A lower bound worked in full for ClSO with S–Cl at 3 Å, (3e, 3o)

The model geometry is Cs, with these bond lengths in Å: S–O 1.48; S–Cl 2.09. Angle: Cl–S–O 111°. From there S–Cl is set to 3 Å, the pieces moving rigidly. H is the Coulomb Hamiltonian of 3 electrons in the 3 natural orbitals of a ²A″ CASSCF/cc-pVDZ solution, with 19 inner orbitals (15 a′, 4 a″) kept full.

Orbitals (Cs labels; main atomic weights):
1 (a′): σ(S–Cl); Cl 3p 57%, S 3p 27%
2 (a″): π*(S–O); S 3p 60%, O 2p 39%
3 (a′): σ*(S–Cl); S 3p 42%, Cl 3p 42%

With E_pq = Σ_σ a†_pσ a_qσ, and leaving out the constant energy of the nuclei and inner orbitals, H = Σ h_pq E_pq + ½ Σ (pq|rs)(E_pq E_rs − δ_qr E_ps). The integrals below, rounded to whole millihartrees (mEh), define this finite model, whose lower bounds say nothing about the continuum. Those not related to them by permutation symmetry are zero.
h₁₁ = −989, h₂₂ = −963, h₃₃ = −911, h₁₃ = −30
(11|11) = 340, (22|22) = 446, (33|33) = 344, (11|22) = 268, (11|33) = 335, (22|33) = 300
(12|12) = 8, (13|13) = 150, (23|23) = 11
(11|13) = −44, (12|23) = 9, (13|22) = 115, (13|33) = −11

Enclose its lowest doublet energy E by a trial state and a certificate short enough to check.

Energy bounds are rounded outwards (lower ones down, upper ones up), and floors on eigenvalues and the certificate's constant are rounded down. Gaps come from the printed energies.

The determinant Φ with occupations |210⟩ has E₀ = 2h₁₁ + h₂₂ + (11|11) + 2(11|22) − (12|12) = −2073. These orthogonal functions have its spin:
E₃₁²Φ/2, with coupling to Φ (13|13) = 150, lies −2h₁₁ + 2h₃₃ − (11|11) + (33|33) − 2(11|22) + 2(22|33) + (12|12) − (23|23) = 221 above it
E₃₂E₂₁Φ, with squared norm 2 and coupling to Φ h₁₃ + (11|13) + (12|23) + (13|22) = 50
On Φ and these, H − E₀ has the lower triangle [0; 150, 221; 50, 56, 90]. The coefficients 1, −0.49, −0.09 give E ≤ −2073 − 97.2697/1.2563 ≤ −2150.42. Full CI, which is numerically exact, gives E ≤ −2152.991, so the correlation energy E₀ − E is 79.991 mEh.

On 3 electrons, H is a sum over pairs of K = (h + h′)/2 + v, where h and h′ act on the pair's two electrons and v is their repulsion. A doublet has on average 1.5 singlet and 1.5 triplet pairs. Each costs at least K's lowest eigenvalue for its spin (the D condition). The normalized pair 11 has 2×(−989)/2 + 340 = −649.0, and 12 has (−989 − 963)/2 + 268 ± 8. Here are K's blocks, as rounded lower triangles, each with a floor on its eigenvalues that was proved by exact elimination.
Singlet 11, 13, 22, 33: [−649.0; −83.4, −465.0; 8.0, 12.7, −517.0; 150.0, −36.8, 11.0, −567.0] ≥ −770.4
Singlet 12, 23: [−700.0; 109.0, −626.0] ≥ −778.2
Triplet 12, 23: [−716.0; −91.0, −648.0] ≥ −779.2
Triplet 13: −765.0
So E ≥ −1.5×778.2 − 1.5×779.2 = −2336.1, a gap of 229% of the correlation energy.

Holes give the Q condition. The full shell has the Fock elements F₁₁ = −989 + 340 + 2×268 − 8 + 2×335 − 150 = 399, F₂₂ = −963 + 446 + 2×268 − 8 + 2×300 − 11 = 600, F₃₃ = −911 + 344 + 2×335 − 150 + 2×300 − 11 = 542 and F₁₃ = 136, and the energy tr(h + F) = −1322. Its 3 holes have −F for h and the same repulsion, and form 1.5 singlet and 1.5 triplet pairs.
Singlet 11, 13, 22, 33: [−59.0; −158.4, 14.5; 8.0, 12.7, −154.0; 150.0, −111.7, 11.0, −198.0] ≥ −294.5
Singlet 12, 23: [−223.5; 56.0, −260.0] ≥ −300.7
Triplet 12, 23: [−239.5; −38.0, −282.0] ≥ −304.3
Triplet 13: −285.5
So E ≥ −1322 − 1.5×300.7 − 1.5×304.3 = −2229.5, a gap of 96%.

Subtracting squares first does better. Let γ_pq = ⟨E_pq⟩ and Γ_pq,rs = Σ_στ ⟨a†_pσ a†_qτ a_sτ a_rσ⟩ = Γ_qp,sr = Γ_rs,pq in a real state, so that ⟨H⟩ = Σ h_pq γ_pq + ½ Σ (pr|qs) Γ_pq,rs. ‖B‖² is ⟨B†B⟩ summed over any spin components, and P†_pq = a†_p↑a†_q↓ + a†_q↑a†_p↓ (one term if p = q).
s₁ = ‖P†₁₁ − 0.73P†₁₃ + 0.5P†₃₃‖² = 2.3158 − 1.5329γ₁₁ − 0.7829γ₃₃ + 2.19γ₁₃ + 0.5Γ₁₁,₁₁ + 0.5329Γ₁₃,₁₃ + 0.5329Γ₁₃,₃₁ + 0.125Γ₃₃,₃₃ − 1.46Γ₁₁,₁₃ + 0.5Γ₁₁,₃₃ − 0.73Γ₁₃,₃₃
s₂ = ‖P†₁₃ + 0.58P†₁₁ + 0.31P†₃₃‖² = 2.4325 − 1.3364γ₁₁ − 1.0961γ₃₃ − 1.78γ₁₃ + 0.1682Γ₁₁,₁₁ + Γ₁₃,₁₃ + Γ₁₃,₃₁ + 0.04805Γ₃₃,₃₃ + 1.16Γ₁₁,₁₃ + 0.1798Γ₁₁,₃₃ + 0.62Γ₁₃,₃₃

In ⟨H⟩ − 177s₁ − 13.3s₂, these coefficients change:
constant: −2.3158×177 − 2.4325×13.3 ≥ −442.25
γ₁₁: −989 + 1.5329×177 + 1.3364×13.3 ≈ −699.9
γ₃₃: −911 + 0.7829×177 + 1.0961×13.3 ≈ −757.85
γ₁₃: −60 − 2.19×177 + 1.78×13.3 ≈ −423.96
Γ₁₁,₁₁: 170 − 0.5×177 − 0.1682×13.3 ≈ 79.26
Γ₁₃,₁₃: 335 − 0.5329×177 − 13.3 ≈ 227.38
Γ₁₃,₃₁: 150 − 0.5329×177 − 13.3 ≈ 42.38
Γ₃₃,₃₃: 172 − 0.125×177 − 0.04805×13.3 ≈ 149.24
Γ₁₁,₁₃: −88 + 1.46×177 − 1.16×13.3 ≈ 154.99
Γ₁₁,₃₃: 150 − 0.5×177 − 0.1798×13.3 ≈ 59.11
Γ₁₃,₃₃: −22 + 0.73×177 − 0.62×13.3 ≈ 98.96
Sharing each, unrounded, among its equal moments gives new integrals, and a new K.
Singlet 11, 13, 22, 33: [−541.38; −40.30, −459.12; 8.00, 12.73, −517.00; 59.11, −79.91, 11.00, −459.38] ≥ −572.40
Singlet 12, 23: [−555.45; 18.01, −549.42] ≥ −570.70
Triplet 12, 23: [−571.45; −0.01, −571.42] ≥ −571.46
Triplet 13: at least −543.88
So E ≥ −442.25 − 1.5×572.40 − 1.5×571.46 = −2158.04, a gap of 6.3%, and with the short trial state −2158.04 ≤ E ≤ −2150.42.

What each square buys, with the weights optimized afresh each time:
square | E ≥ with those up to it | E ≥ with all but it
s₁ | −2164.7 | −2335.9
s₂ | −2158.0 | −2164.7

A semidefinite program over all squares of aa, a†a† and a†a (DQG) certifies −2155.52 (a gap of 3.2%, in 0.04 s). Adding T1 and T2′, the sums of two squares of cubic operators whose three-electron terms cancel, gives −2152.992 (exact but for rounding).